Relaxation rate of a birth–death process with inflow

A count n = 0, 1, 2, … rises by one at rate b(n) = 6 (inflow) and falls by one at rate d(n) = 0.25n(n + 2) + 10n/(n² + 4) (recombination with an excess partner + substrate-inhibited removal). Bound the generator's gap Δ, with no cut-off on n.

Bounds are rounded outwards (lower ones down, upper ones up), and the constant B in Hardy's inequality is rounded up. Percentages come from the printed bounds.

For any observable f, the differences f(n+1) − f(n) decay under a tridiagonal matrix whose row n is −d(n), a(n) = b(n) + d(n+1), −b(n+1). Constants drop out, so its lowest level is Δ. A positive trial vector with successive ratios v(n) gives Chen's Barta-type bound Δ ≥ inf κ(n), κ = a(n) − d(n)/v(n−1) − b(n+1)v(n).
With v = 1, κ = (2n⁵ + 7n⁴ + 24n³ + 3n² + 24n + 220)/[4(n² + 2n + 5)(n² + 4)], and runs 2.75, 1.75, 81/52, 101/52, 2.47, 3.03, …. Its least value is at n = 2, so Δ ≥ 81/52.

From π(n+1)/π(n) = b(n)/d(n+1), the equilibrium π runs 0.0758, 0.1655, 0.2206, 0.2185, 0.1639, 0.0939, 0.0417, 0.0147, 0.0042, …, with median 3. Hardy's inequality gives Δ ≥ 1/(4B), where B is the largest product of a tail's probability and the resistance Σ1/(πb) between it and the median. From the unrounded π, the largest on each side are 0.2413 × 1.763 for n ≤ 1 and 0.1556 × 1.780 for n ≥ 5. So Δ ≥ 1/(4 × 0.426) ≥ 0.586.

To force κ ≥ x, take p(n) = b(n+1)v(n) from the pivots p(n) = a(n) − x − b(n)d(n)/p(n−1):
n | b | d | a | p at x = 2.09, rounded down | at 2.1, up
0 | 6 | 0 | 8.75 | 6.66 | 6.65
1 | 6 | 2.75 | 10.5 | 5.93 | 5.92
2 | 6 | 4.5 | 627/52 | 5.41 | 5.4
3 | 6 | 315/52 | 14 | 5.19 | 5.17
4 | 6 | 8 | 1911/116 | 5.13 | 5.09
5 | 6 | 1215/116 | 19.5 | 5.15 | 5.06
6 | 6 | 13.5 | 4891/212 | 5.25 | 4.97
7 | 6 | 3619/212 | 462/17 | 5.57 | 4.47
8 | 6 | 360/17 | 2163/68 | 6.9 | 1.29
9 | 6 | 1755/68 | 961/26 | – | −85.1
As p(8) ≥ b(9), continue with v = 1. Then κ(9 + j) − 2.09 ≥ (25j⁵ + 1108j⁴ + 19729j³ + 175542j² + 775876j + 1353720)/[50(j² + 20j + 104)(j² + 18j + 85)] ≥ 0, so Δ ≥ 2.09. The pivot −85.1 shows that a finite block has a level at or below 2.1, so Δ ≤ 2.1.

The same two tests, with x optimized:
pivots kept | tail v | Δ ≥ | Δ ≤ | width over the best upper bound | seconds
2 | 1 | 1.55 | 5.47 | 187% | 0.2
3 | 1 | 1.79 | 3.85 | 98% | 0.2
5 | 1 | 1.96 | 2.51 | 26% | 0.2
7 | 1 | 2.079 | 2.154 | 3.6% | 0.2
9 | 1 | 2.09445 | 2.0990 | 0.22% | 0.2
10 | 1 | 2.09507 | 2.09591 | 0.040% | 0.2
12 | 1 | 2.09519 | 2.09522 | 0.0014% | 0.2

So 2.09519 ≤ Δ ≤ 2.09522, a width of 0.0014% of the upper bound. Hardy reaches 28% of that bound, and v = 1 reaches 74%. The test function n has ⟨b⟩/Var n ≈ 6.00/2.82, about 1.02 times that bound (uncertified).